Frustrating spins 1/2 on a polyhedron of 6 triangles and 2 pentagons

All 8 sites have spin s = 1/2. H = Σ J Sᵢ·Sⱼ over 14 bonds:
J = 1 on 1–6, 2–6, 3–8, 4–8, 5–6, 5–8, 6–7, 7–8
J = x on 1–2, 1–7, 2–3, 3–4, 4–5, 6–8
As x rises from 0, bound the first point x* at which the ground state's total spin changes.

Bounds are rounded outwards (lower ones down, upper ones up), and the intercepts and slopes of the states' lines are rounded up. Percentages come from the printed bounds.

Write H = A + xB. For x ≤ 0, Lieb–Mattis applies to the sublattices {1…5,7} and {6,8}, of spins 6×1/2 = 3 and 2×1/2 = 1, so S = 2. Let E be the lowest energy with S = 2, and F that of the other 4 sectors. Certified diagonalization (<0.1 s) gives, at x = 0:
S | multiplets | energy ≥ | slope ⟨B⟩ ≤
0 | 14 | −2.351 | 0.063
1 | 28 | −2.689 | 0.538
2 | 20 | −2.957 | 1.355
3 | 7 | −0.781 | 1.459
4 | 1 | 1.999 | 1.501

Split B into solvable pieces, with S(…) summing spins:
  S₁·S(2,7) ≥ −(1/2)×(1 + 1) = −1; likewise S₄·S(3,5)
  S₂·S₃ ≥ −(1/2)×(1/2 + 1) = −0.75
  S₆·S₈ ≥ −(1/2)×(1/2 + 1) = −0.75
So B ≥ −2×1 − 0.75 − 0.75 = −3.5. By Weyl, F ≥ −2.689 − 3.5x while E's state at x = 0 gives E ≤ −2.956 + 1.355x, so x* ≥ 0.267/4.855 ≥ 0.0549.

E and F are concave, so they lie above their chords and below their states' lines ⟨A⟩ + x⟨B⟩. The spin holds while one of E's lines is under F's chords, and has changed once one of F's lines is under E's chords. A coarse scan first finds the spin changed at x = 0.5, so start there.
x = 0.5: E ≥ −2.309 with line −2.914 + 1.212x, and F ≥ −2.79 (S = 0) with line −2.029 − 1.52x.
  −2.956 + 1.355x minus F's chord is −0.267 at 0 and 0.5115 at 0.5, so x* ≥ 0.5×0.267/0.7785 ≥ 0.17.
  −2.029 − 1.52x minus E's chord is 0.928 at 0 and −0.48 at 0.5, so x* ≤ 0.5×0.928/1.408 ≤ 0.33.
x = 0.25: E ≥ −2.624 with line −2.949 + 1.303x, and F ≥ −2.596 (S = 1) with line −2.623 + 0.112x.
  [0, 0.25] is safe: at worst, at 0.25, −2.623 < −2.596.
  −2.949 + 1.303x minus F's chord is −0.02725 at 0.25 and 0.4925 at 0.5, so x* ≥ 0.25 + 0.25×0.02725/0.51975 ≥ 0.263.
  −2.623 + 0.112x minus E's chord is 0.029 at 0.25 and −0.258 at 0.5, so x* ≤ 0.25 + 0.25×0.029/0.287 ≤ 0.276.
x = 0.28: E ≥ −2.585 with line −2.9472 + 1.2938x, and F ≥ −2.5936 (S = 1) with line −2.5925 − 0.0034x.
  −2.9472 + 1.2938x minus F's chord is −0.02775 at 0.25 and 0.008664 at 0.28, so x* ≥ 0.25 + 0.03×0.02775/0.036414 ≥ 0.2728.
  −2.5925 − 0.0034x minus E's chord is 0.03065 at 0.25 and −0.008452 at 0.28, so x* ≤ 0.25 + 0.03×0.03065/0.039102 ≤ 0.2736.

So 0.2728 ≤ x* ≤ 0.2736. The width is 0.29% of the lower end, and Weyl's bound reached 20% of that end. To first order in x, S = 1 would cross at (−2.689 + 2.957)/(1.355 − 0.538) ≈ 0.328. Classical spins start to cant near 0.235. Further diagonalization finds a ground state with S = 1 at x = 0.275; S = 0 at x = 0.5, 1, 1.5, 2, 3, 5 and 10.